Ground state of 5 logarithmic charges on the real line beside 1 fixed charge

5 classical unit charges move on the real line, with the pair energy −ln|x − x′|. Each also has the energy U(x) = x²/2 − (3/2)x − 5 ln|x|, from a displaced harmonic trap and a charge 5 fixed at 0. Find the lowest energy E₀, and how many charges lie on each side of 0.

Bounds, including the cost of any other n, are rounded outwards (lower ones down, upper ones up). Gaps come from the printed bounds.

With the order fixed, and the number n of charges left of 0, every term is convex, so the energy lies above its tangent plane and a stationary point is that sector's minimum. Following Stieltjes, let y = Π(x − x_i). The force on x_i from the other mobile charges is y″/(2y′), and must equal U′ = x − 3/2 − 5/x. So xy″ + (−2x² + 3x + 10)y′ vanishes at all 5 zeros of y, and is a multiple of y. The leading power fixes the factor as −10x + λ, with λ still free.

Moving −10xy to the left leaves a tridiagonal eigenvalue problem for λ:
1 ↦ 10x
x ↦ 8x² + 3x + 10
x² ↦ 6x³ + 6x² + 22x
x³ ↦ 4x⁴ + 9x³ + 36x²
x⁴ ↦ 2x⁵ + 12x⁴ + 52x³
x⁵ ↦ 15x⁵ + 70x⁴
The leading minors of λ minus this matrix, by the three-term recursion, are
λ
λ² − 3λ − 100
λ³ − 9λ² − 258λ + 600
λ⁴ − 18λ³ − 393λ² + 3570λ + 16200
λ⁵ − 30λ⁴ − 385λ³ + 10158λ² + 27024λ − 319200
λ⁶ − 45λ⁵ − 75λ⁴ + 18453λ³ − 70326λ² − 1224360λ + 2520000

The last has 6 real roots. Each gives a y with a different n, as isolating its zeros in interval arithmetic shows, so every sector is covered. Σx and E use the unrounded zeros.
λ | Σx | zeros | n | E, at least
−17.583 | 16.291 | 1.704, 2.461, 3.209, 4.002, 4.916 | 0 | −25.993959
−7.917 | 11.458 | −1.909, 2.045, 2.89, 3.738, 4.694 | 1 | −25.8092
1.95 | 6.525 | −2.324, −1.447, 2.454, 3.411, 4.432 | 2 | −21.9856
12.13 | 1.435 | −2.637, −1.831, −1.149, 2.953, 4.099 | 3 | −14.5915
22.703 | −3.852 | −2.902, −2.133, −1.501, −0.937, 3.622 | 4 | −3.5419
33.716 | −9.358 | −3.137, −2.394, −1.788, −1.259, −0.78 | 5 | 11.3927
Each sector attains its E, so −25.993959 ≤ E₀ ≤ −25.993958, with n = 0. Any other n costs at least 0.18 more. For n = 0, y ≈ x⁵ − 16.29x⁴ + 103.0x³ − 315.1x² + 465.4x − 264.7.

Cluster bounds, for comparison. Averaging over all subsets of m charges, E is 20/(m(m − 1)) times the mean energy of a subset in the weaker field tU, with t = (m − 1)/4. The same equation gives a subset's minimum. The last column is the gap per pair, relative to the unit coupling.
m | t | best positions | minimum | factor | lower bound | gap
2 | 1/4 | 2.113, 4.393 | −3.07867 | 10 | −30.787 | 48%
3 | 1/2 | 1.895, 3.208, 4.666 | −8.44480 | 10/3 | −28.150 | 22%
4 | 3/4 | 1.779, 2.73, 3.706, 4.816 | −16.09546 | 5/3 | −26.826 | 8.3%